A particle in a polyiamond of 26 triangles

·· ·· ·· ▲A ·· ·· ·· ·· ·· ··
·· ▼B ▲C ▼D ▲E ▼F ▲G ·· ▲H ··
▼I ▲J ▼K ▲L ▼M ▲N ▼O ▲P ▼Q ▲R
·· ▼S ▲T ▼U ▲V ▼W ▲X ▼Y ▲Z ··

These equilateral triangles of side 1 are joined along their common edges. Bound the lowest eigenvalue λ₁ of the continuum −∇² with hard walls. Then enclose the next levels.

Bounds are rounded outwards (lower ones down, upper ones up), and the tabulated levels μ are rounded down. Gaps and ratios come from the printed bounds.

The area is 13√3/2, so Faber–Krahn gives λ₁ ≥ 1.613. Along the three lattice directions, chord lengths ℓ are at most (5, 4, 3) in M and N; (4, 4, 3) in W and X; (5, 3, 3) in K, L, O and P. Each chord costs at least π²/ℓ², |∇ψ|² is 2/3 of the three squared derivatives' sum, and no triangle, listed or not, has a smaller Σ1/ℓ² than the first, so λ₁ ≥ (2π²/3)(1/25 + 1/16 + 1/9) ≥ 1.405.

Crouzeix–Raviart functions are linear on each triangle and match only at edge midpoints. Their lowest level μ obeys μu = 16u − 4s, where s sums u over the other edges of an edge's two triangles. By Collatz–Wielandt, the largest s/u for any positive u on the 30 inner edges bounds μ from below:

edge | u | s | s/u ≤
AD | 32 | 53 + 60 = 113 | 3.532
BC | 33 | 53 + 61 = 114 | 3.455
CD | 53 | 32 + 33 + 61 + 60 = 186 | 3.510
CK | 61 | 33 + 53 + 53 + 76 = 215 | 3.525
DE | 60 | 32 + 53 + 47 + 79 = 211 | 3.517
EF | 47 | 60 + 79 + 25 = 164 | 3.490
EM | 79 | 60 + 47 + 87 + 85 = 279 | 3.532
FG | 25 | 47 + 41 = 88 | 3.520
GO | 41 | 25 + 69 + 51 = 145 | 3.537
HQ | 13 | 32 + 13 = 45 | 3.462
IJ | 23 | 53 + 27 = 80 | 3.479
JK | 53 | 61 + 23 + 27 + 76 = 187 | 3.529
JS | 27 | 23 + 53 + 18 = 94 | 3.482
KL | 76 | 61 + 53 + 87 + 68 = 269 | 3.540
LM | 87 | 79 + 76 + 68 + 85 = 308 | 3.541
LU | 68 | 76 + 87 + 36 + 41 = 240 | 3.530
MN | 85 | 79 + 87 + 69 + 66 = 301 | 3.542
NO | 69 | 41 + 85 + 66 + 51 = 243 | 3.522
NW | 66 | 85 + 69 + 41 + 38 = 233 | 3.531
OP | 51 | 41 + 69 + 32 + 36 = 178 | 3.491
PQ | 32 | 13 + 51 + 36 + 13 = 113 | 3.532
PY | 36 | 51 + 32 + 26 + 18 = 127 | 3.528
QR | 13 | 13 + 32 = 45 | 3.462
ST | 18 | 27 + 36 = 63 | 3.500
TU | 36 | 68 + 18 + 41 = 127 | 3.528
UV | 41 | 68 + 36 + 41 = 145 | 3.537
VW | 41 | 66 + 41 + 38 = 145 | 3.537
WX | 38 | 66 + 41 + 26 = 133 | 3.500
XY | 26 | 36 + 38 + 18 = 92 | 3.539
YZ | 18 | 36 + 26 = 62 | 3.445

So μ ≥ 16 − 4×301/85 = 156/85, from MN. Liu's bound 1/λ₁ ≤ 1/μ + (0.1893h)² allows for what such functions miss on triangles of side h. With h = 1 it gives λ₁ ≥ 1.722. From above, take a continuous piecewise linear ψ with these values on the lattice with h = 1/2, where dots lie on the wall:

                 ·
               ·   ·
     ·   ·   ·   4   ·   ·   ·       ·
       ·   4   9  11  10   6   ·   ·   ·
 ·   ·   ·  10  16  18  15   9   ·   1   ·
   ·   3   9  16  20  20  15   9   3   1   ·
     ·   5  12  16  18  16  12   6   ·   ·   ·
       ·   5   8  10  10   8   5   2   ·
         ·   ·   ·   ·   ·   ·   ·   ·   ·

With Σψ² = 4386 and Σψψ′ = 11340 over neighbouring pairs, λ₁ ≤ 32(13158 − 11340)/(13158 + 11340) ≤ 2.375. On finer meshes, the same two methods give:

h | edges | μ | lower | upper | gap/upper | time
1/2 | 138 | 2.0889 | 2.050 | 2.365 | 13% | 8 ms
1/4 | 588 | 2.1574 | 2.147 | 2.255 | 4.8% | 20 ms
1/8 | 2424 | 2.183 | 2.180 | 2.220 | 1.8% | 40 ms
1/16 | 9840 | 2.1928 | 2.192 | 2.207 | 0.68% | 0.7 s (also bounding λ₂ to λ₉)

The finest mesh also proves λ₂ ≥ ρ = 4.35. For a normalized trial state u of energy Λ < ρ and a field σ with div σ = −Λu, let η² = ∫|σ − ∇u|². Lehmann–Goerisch gives 1/λ₁ ≤ 1/Λ + ρη²/(Λ²(ρ − Λ)).

degree | triangles | η² | lower | upper Λ | gap/upper | time
2 | 104 | 0.026 | 2.166 | 2.218 | 2.3% | 20 ms
4 | 104 | 0.0064 | 2.190 | 2.2035 | 0.61% | 20 ms
2 | 204, graded | 0.0039 | 2.1951 | 2.2030 | 0.36% | 10 ms
4 | 304, graded | 3.035×10⁻⁵ | 2.199462 | 2.19952432 | 0.0028% | 40 ms

With λ₆ ≥ 10.9 and five trial states of degree 4, the matrix form of the same bound gives:

level | Liu, h = 1/16 | lower | upper | upper over λ₁'s
2 | 4.354 | 4.38067 | 4.38108 | 1.99
3 | 6.285 | 6.30152 | 6.30164 | 2.87
4 | 7.416 | 7.4727 | 7.4744 | 3.40
5 | 9.259 | 9.28537 | 9.28591 | 4.22